Zero-point isotope shift between ⁸⁸Sr¹²⁸Te and ⁸⁸Sr¹³⁰Te

The ¹Σ⁺ state of ⁸⁸Sr¹²⁸Te, not rotating, is modelled in cm⁻¹ on the whole line by

H = −0.4659383 d²/dx² + V, V = 21770y² + 300y³ − 400y⁴ − 400y⁵, y = 1 − e⁻ˣ < 1.

Here x = 1.2(r − 2.858) for a bond length r in Å, and the reduced mass 52.09914 u gives the kinetic coefficient K = 0.4659383. V was fitted to CCSD(T)/def2-TZVPP energies from 2.56 to 3.18 Å (rms error 0.8 cm⁻¹ about its unrounded minimum) and made to keep a single well outside that range; the rounded numbers define H.

For ⁸⁸Sr¹³⁰Te (reduced mass 52.42822 u) V is the same and K = 0.4630137. With E(K) the lowest eigenvalue, bound Δ = E(0.4659383) − E(0.4630137), and the rms spread of r in ⁸⁸Sr¹²⁸Te. All claims are about this model, not about experiment.

Bounds, including derived ones and any figure marked "at least", are rounded outwards (lower ones down, upper ones up). Percentages of Δ come from the printed bounds, and ⟨V⟩ is the printed upper bound less the kinetic energy.

Sturm's theorem gives V ≥ 21270y², a Morse curve, so at each K used below

E(K) ≥ √(21270K) − K/4.

This is 99.43 for ⁸⁸Sr¹²⁸Te and 99.12 for ⁸⁸Sr¹³⁰Te. The state exp(−px − be⁻ˣ) has kinetic energy Kp/2. For ⁸⁸Sr¹²⁸Te, p = 215.51 and b = 216 give 50.2071815 and ⟨V⟩ ≈ 50.3863492, so E ≤ 100.5935307, with energy variance 0.01267. For ⁸⁸Sr¹³⁰Te, p = 216.31 and b = 216.8 give 50.0772467 and ⟨V⟩ ≈ 50.2004480, so E ≤ 100.2776947, with energy variance 0.006651. From V ≥ 21200y², the next levels are at least 297.1 and 296.1. Temple's inequality subtracts 0.01267/196.51 and 0.006651/195.82, leaving the lower bounds 100.5934662 and 100.2776606.

Subtracting gives −0.9 ≤ Δ ≤ 1.5 with the Morse bound, which does not even fix the sign. But H is linear in K, so E(K) is concave, and the slope Δ/0.0029246 lies between those of chords reaching a distance h further out on either side, to fictitious masses. Errors in E are then multiplied by 0.0029246/h, while curvature costs more as h grows. With h = 0.2, the Morse formula gives E(0.6659383) ≥ 118.84 and E(0.2630137) ≥ 74.72, so

(118.84 − 100.5935307)/0.2 ≤ Δ/0.0029246 ≤ (100.2776947 − 74.72)/0.2, or 0.26 ≤ Δ ≤ 0.38.

The table repeats this with three grades of bound on E, each also calculated at the fictitious masses. The last multiplies the trial state by a sextic in y (5 ms per mass), which gives [100.5935031, 100.5935032] and [100.2776837, 100.2776838] for the two real ones.

Δ from | Morse | Temple | Temple, 7 functions
subtraction | [−0.9, 1.5] | [0.315771, 0.315871] | [0.3158193, 0.3158195]
h = 0.2 | [0.26, 0.38] | [0.287, 0.361] | [0.287, 0.361]
h = 0.07 | [0.25, 0.38] | [0.304, 0.330] | [0.304, 0.330]
h = 0.02 | [0.13, 0.49] | [0.3119, 0.3199] | [0.3120, 0.3199]
h = 0.005 | [−0.4, 1.0] | [0.3144, 0.3172] | [0.3144, 0.3172]
h = 0.0009 | [−3.5, 4.1] | [0.3149, 0.3166] | [0.3151, 0.3165]

With the Morse bound, chords at h = 0.2 narrow the width from 760% of Δ to 38%. With Temple's, subtraction (0.032% of Δ) beats the best chords (0.54%, at h = 0.0009). With 7 functions, subtraction (6.3×10⁻⁵% of Δ) beats the best chords (0.44%, at h = 0.0009). The table's best ends give 0.3158193 ≤ Δ ≤ 0.3158195 cm⁻¹. The harmonic rule √21770·(√0.4659383 − √0.4630137) = 0.3165808 is too high by at least 0.00076; less the Morse term 0.0029246/4 it is 0.3158497, too high by at least 3.0×10⁻⁵.

The slope dE/dK is ⟨−d²/dx²⟩. Chords to K = 0.4659383 ± 0.0005, with 11 functions, put it between 107.788 and 107.847, so Heisenberg's inequality gives Var x ≥ 1/(4·107.847). In the other direction, the sum rule Σₙ(Eₙ − E₀)|x₀ₙ|² = 0.4659383 gives Var x ≤ 0.4659383/(E₁ − E₀). From V ≥ 21200y², E₂ ≥ 494, and Lehmann's method with 10 functions proves E₁ − E₀ ≥ 200.49. Dividing by the scale 1.2 Å⁻¹, the rms spread of r in ⁸⁸Sr¹²⁸Te lies in [4.0122, 4.0174] pm. A grid solution has 4.0150 pm, with 0.23% of the sum rule beyond n = 1 (both uncertified). The harmonic value 4.00794 pm is too low by at least 0.0042 pm.

Gaps and ratios use the printed bounds unless stated. Intermediate decimals and uncertified values are each rounded from full precision.